Concavity in a coupling for the spin-1/2 XXZ model on a tree of five sites

The bonds ⟨ij⟩ are 1–2, 2–3, 2–4, 4–5. H = Σ J [SᵢˣSⱼˣ + SᵢʸSⱼʸ + Δ SᵢᶻSⱼᶻ], in the sector whose total Sᶻ is N below its maximum. Bound the lowest eigenvalue E(Δ) over the whole range given, and at its midpoint the ground-state mean O of dH/dΔ, which is Σ J SᵢᶻSⱼᶻ.
  (a) N = 2; J = 4; 2 ≤ Δ ≤ 6
  (b) N = 2; J = 4; 0 ≤ Δ ≤ 2
  (c) N = 2; J = 4; −1 ≤ Δ ≤ 1
  (d) N = 2; J = 8 on 1–2, 2–3 and 4 elsewhere; 3 ≤ Δ ≤ 5

Bounds are rounded outwards (lower ones down, upper ones up). Percentages come from the rounded numbers as printed.

(a) Turn sites 2 and 5 by π about z, which reverses the sign of the transverse terms (Marshall). No off-diagonal element is positive, so by Perron–Frobenius some ground state is nonnegative and has every symmetry. Up to the site permutation (1 3), the amplitudes (with their weights) are ψ₁ on ↓↓↑↑↑ (2), ψ₂ on ↓↑↓↑↑ (1), ψ₃ on ↓↑↑↓↑ (2), ψ₄ on ↓↑↑↑↓ (2), ψ₅ on ↑↓↑↓↑ (1), ψ₆ on ↑↓↑↑↓ (1), ψ₇ on ↑↑↑↓↓ (1). The weight w counts the configurations that share an amplitude. H is symmetric for the squared norm Σ wψ², and ⟨H⟩ = Σ wψ(Hψ)/Σ wψ². On the amplitudes, H acts as
  (Hψ)₁ = −2ψ₂ − 2ψ₃
  (Hψ)₂ = −4ψ₁
  (Hψ)₃ = −2ψ₁ − 2Δψ₃ − 2ψ₄ − 2ψ₅
  (Hψ)₄ = −2ψ₃ − 2ψ₆
  (Hψ)₅ = −4ψ₃ − 2Δψ₅ − 2ψ₆
  (Hψ)₆ = −4ψ₄ − 2ψ₅ − 4Δψ₆ − 2ψ₇
  (Hψ)₇ = −2ψ₆ + 2Δψ₇

For any positive ψ, the lowest level is a weighted average of the entry-by-entry ratios Hψ/ψ, as the overlap of ψ with that nonnegative ground state shows. So the least ratio is a lower bound (Barta). Barta's bound at the two ends:
  at Δ = 2, ψ = (2, 1, 8, 7, 14, 28, 4) gives Hψ = (−18, −8, −78, −72, −144, −288, −40) and E ≥ −72/7 ≥ −10.29
  at Δ = 6, ψ = (1, 1, 2, 3, 6, 34, 2) gives Hψ = (−6, −4, −44, −72, −148, −844, −44) and E ≥ −422/17 ≥ −24.83
A minimum of linear functions is concave, so in between E lies above the chord through these bounds: E ≥ −3.02 − 3.635Δ.

The trial state (0, 0, 1, 2, 4, 15, 1) gives
  E ≤ [−24 − 128 − 136 − 270 − 30 + (−4 − 32 − 900 + 2)Δ]/(2 + 8 + 16 + 225 + 1) = (−588 − 934Δ)/252,
so −17.560 ≤ E(4) ≤ −17.15. The midpoint's ground state is a trial state at both ends, so E(midpoint ± s) ≤ E(midpoint) ± sO. Thus (−24.83 + 17.15)/2 ≤ O ≤ (−17.15 + 10.29)/2, or −3.840 ≤ O ≤ −3.430. Numerically (uncertified) E(4) ≈ −17.175 and O ≈ −3.708, so the range is 11% of |O|.

(b) Now
  (Hψ)₁ = −2ψ₂ − 2ψ₃
  (Hψ)₂ = −4ψ₁
  (Hψ)₃ = −2ψ₁ − 2Δψ₃ − 2ψ₄ − 2ψ₅
  (Hψ)₄ = −2ψ₃ − 2ψ₆
  (Hψ)₅ = −4ψ₃ − 2Δψ₅ − 2ψ₆
  (Hψ)₆ = −4ψ₄ − 2ψ₅ − 4Δψ₆ − 2ψ₇
  (Hψ)₇ = −2ψ₆ + 2Δψ₇

Barta's bound at the two ends:
  at Δ = 0, ψ = (13, 10, 24, 21, 30, 32, 12) gives Hψ = (−68, −52, −128, −112, −160, −168, −64) and E ≥ −16/3 ≥ −5.34
  at Δ = 2, ψ = (2, 1, 8, 7, 14, 28, 4) gives Hψ = (−18, −8, −78, −72, −144, −288, −40) and E ≥ −72/7 ≥ −10.29
The chord gives E ≥ −5.34 − 2.475Δ.

The trial state (2, 1, 7, 6, 11, 15, 3) gives
  E ≤ [−64 − 8 − 532 − 528 − 638 − 780 − 90 + (−196 − 242 − 900 + 18)Δ]/(8 + 1 + 98 + 72 + 121 + 225 + 9) = (−2640 − 1320Δ)/534,
so −7.815 ≤ E(1) ≤ −7.41. The ends then give (−10.29 + 7.41) ≤ O ≤ (−7.41 + 5.34), or −2.880 ≤ O ≤ −2.070. Numerically E(1) ≈ −7.419 and O ≈ −2.473, so the range is 33% of |O|.

(c) Now
  (Hψ)₁ = −2ψ₂ − 2ψ₃
  (Hψ)₂ = −4ψ₁
  (Hψ)₃ = −2ψ₁ − 2Δψ₃ − 2ψ₄ − 2ψ₅
  (Hψ)₄ = −2ψ₃ − 2ψ₆
  (Hψ)₅ = −4ψ₃ − 2Δψ₅ − 2ψ₆
  (Hψ)₆ = −4ψ₄ − 2ψ₅ − 4Δψ₆ − 2ψ₇
  (Hψ)₇ = −2ψ₆ + 2Δψ₇

Barta's bound at the two ends:
  at Δ = −1, ψ = (1, 1, 1, 1, 1, 1, 1) gives Hψ = (−4, −4, −4, −4, −4, −4, −4) and E ≥ −4
  at Δ = 1, ψ = (7, 4, 22, 19, 34, 48, 11) gives Hψ = (−52, −28, −164, −140, −252, −358, −74) and E ≥ −179/24 ≥ −7.46
The chord gives E ≥ −5.73 − 1.73Δ.

The trial state (4, 3, 8, 7, 10, 11, 4) gives
  E ≤ [−176 − 48 − 672 − 532 − 540 − 616 − 88 + (−256 − 200 − 484 + 32)Δ]/(32 + 9 + 128 + 98 + 100 + 121 + 16) = (−2672 − 908Δ)/504,
so −5.730 ≤ E(0) ≤ −5.3. The ends then give (−7.46 + 5.3) ≤ O ≤ (−5.3 + 4), or −2.160 ≤ O ≤ −1.300. Numerically E(0) ≈ −5.304 and O ≈ −1.744, so the range is 49% of |O|.

(d) Now
  (Hψ)₁ = −4ψ₂ − 2ψ₃
  (Hψ)₂ = −8ψ₁ − 2Δψ₂
  (Hψ)₃ = −2ψ₁ − 2Δψ₃ − 2ψ₄ − 4ψ₅
  (Hψ)₄ = −2ψ₃ − 4ψ₆
  (Hψ)₅ = −8ψ₃ − 4Δψ₅ − 2ψ₆
  (Hψ)₆ = −8ψ₄ − 2ψ₅ − 6Δψ₆ − 2ψ₇
  (Hψ)₇ = −2ψ₆ + 4Δψ₇

Barta's bound at the two ends:
  at Δ = 3, ψ = (1, 1, 7, 11, 19, 53, 4) gives Hψ = (−18, −14, −142, −226, −390, −1088, −58) and E ≥ −226/11 ≥ −20.55
  at Δ = 5, ψ = (1, 1, 3, 6, 10, 45, 2) gives Hψ = (−10, −18, −84, −186, −314, −1422, −50) and E ≥ −158/5 = −31.6
The chord gives E ≥ −3.975 − 5.525Δ.

The trial state (0, 0, 1, 2, 4, 14, 1) gives
  E ≤ [−40 − 232 − 144 − 364 − 28 + (−4 − 64 − 1176 + 4)Δ]/(2 + 8 + 16 + 196 + 1) = (−808 − 1240Δ)/223,
so −26.075 ≤ E(4) ≤ −25.86. The ends then give (−31.6 + 25.86) ≤ O ≤ (−25.86 + 20.55), or −5.740 ≤ O ≤ −5.310. Numerically E(4) ≈ −25.908 and O ≈ −5.542, so the range is 7.8% of |O|.